Ground-state energy in 10 dimensions of jellium with the Riesz repulsion 1/r⁸

Identical classical particles lie in 10 dimensions at mean density 1, with the pair energy v(r) = 1/r⁸. A uniform neutralizing background removes the k = 0 Fourier component. Bound e₀, the infimum of the energy per particle e over all periodic configurations, with any cell and any number of particles in it.

Bounds are rounded outwards (lower ones down, upper ones up). Gaps come from the printed bounds.

The potential is a mixture of Gaussians, v = ∫ exp(−τr²) dμ with dμ = τ³ dτ/Γ(4). Each is positive and has a positive transform, so it contributes at least the larger of 0 and [(π/τ)⁵ − 1]/2, before the background is subtracted. So split v at τ = π into the narrow part s = Γ(4, πr²)/(Γ(4) r⁸) and the wide part w, with ŵ(k) = ∫₀^π (π/τ)⁵ exp(−π²k²/τ) dμ. Poisson summation gives
e = b + ½ Σ n s(r) + ½ Σ m ŵ(k),
where n is the mean number of partners at distance r, m ≥ 0 is the Bragg intensity at |k| > 0 (1 for each reciprocal vector of a lattice), and transforms use exp(−2πik·x). Both sums are nonnegative, as in Onsager's argument, so e₀ ≥ b = [−ŝ(0) − w(0)]/2 ≈ (−16.2348 − 4.0587)/2, which rounds down to −10.1468. Here v obeys Newton's theorem, so charges can be smeared over balls of unit volume instead. Their radius is a = 0.91063, and Lieb and Narnhofer's bound is −(25/6)/a⁸ ≥ −8.812.

Crystals, with both sums taken over all shells and their tails bounded:
crystal | first two r (n) | ½ Σ n s | first two k (m) | ½ Σ m ŵ | e, at most
D₁₀⁺ | 1.414 (180), 1.581 (512) | 1.037 | 1.414 (180), 1.581 (512) | 0.649 | −8.460
D₁₀ | 1.32 (180), 1.866 (3380) | 2.069 | 1.072 (20), 1.516 (180) | 1.494 | −6.583
A₁₀ | 1.254 (110), 1.774 (1980) | 2.565 | 1.075 (22), 1.442 (110) | 1.632 | −5.949
D₁₀* | 1.072 (20), 1.516 (180) | 3.3565 | 1.32 (180), 1.866 (3380) | 1.1702 | −5.620
A₁₀* | 1.075 (22), 1.442 (110) | 3.646 | 1.254 (110), 1.774 (1980) | 1.372 | −5.128
ℤ¹⁰ | 1 (20), 1.414 (180) | 6.977 | 1 (20), 1.414 (180) | 2.742 | −0.427

The sums can't both be small. For any radial Schwartz function g, Σ n g(r) − Σ m ĝ(k) = ĝ(0) − g(0), so g ≤ s and ĝ ≥ −ŵ give Cohn and Kumar's bound e₀ ≥ b + [ĝ(0) − g(0)]/2. One shell, the same in r and k, satisfies this identity for every cubic in x = πr² times e⁻ˣ if 2x² − 21x + 42 = 0 and n = m = eˣ/((2/5)x − 1). The larger root is x = 7.812, so r = 1.5769 and n = 1162.2. A cubic can thus gain at most (1162.2/2)(0.0012581 + 0.00084160), which rounds up to 1.23. With x = πr² and y = πk², the transform takes x, x², x³ times e⁻ˣ to 5 − y, 30 − 12y + y², 210 − 126y + 21y² − y³ times e⁻ʸ. So
g = (−0.498 + 0.139x + 0.201x² − 0.0205x³) e⁻ˣ has
ĝ = (1.922 + 0.032y − 0.2295y² + 0.0205y³) e⁻ʸ.
Interval arithmetic proves both inequalities for this pair, which gains 1.21: e₀ ≥ −8.94.

Optimized polynomials, verified in the same way. Gaps are relative to the correlation energy, 8.460, by which the upper bound undercuts the 0 of uncorrelated particles. The shells (uncertified) are the first with a weight over 0.001 in the relaxed optimum, the cheapest n, m ≥ 0 that obey Poisson's formula to that degree. No configuration need have them.
degree | r (n) | k (m) | lower bound | gap | seconds
3 | 1.577 (1162) | 1.577 (1162) | −8.927 | 5.5% | 0.06
7 | 1.521 (723), 2.152 (1.64×10⁴) | 1.521 (723), 2.152 (1.64×10⁴) | −8.705 | 2.9% | 0.1
11 | 1.509 (649), 2.086 (10338) | 1.509 (649), 2.086 (10338) | −8.658 | 2.3% | 0.1
19 | 1.505 (626), 2.062 (8640) | 1.505 (626), 2.062 (8640) | −8.643 | 2.2% | 0.2
31 | 1.505 (624), 2.06 (8465) | 1.504 (624), 2.06 (8465) | −8.641 | 2.1% | 0.3
So −8.641 ≤ e₀ ≤ −8.460.

On the D₁₀⁺ crystal, the slack n (s − g)/2 or m (ŵ + ĝ)/2 of the last g is shared as 36.5% at r = 1.414, 15.2% at r = 1.581, 2.1% at r = 2, 27.9% at k = 1.414, 12.8% at k = 1.581, 2.0% at k = 2 and 3.5% farther out.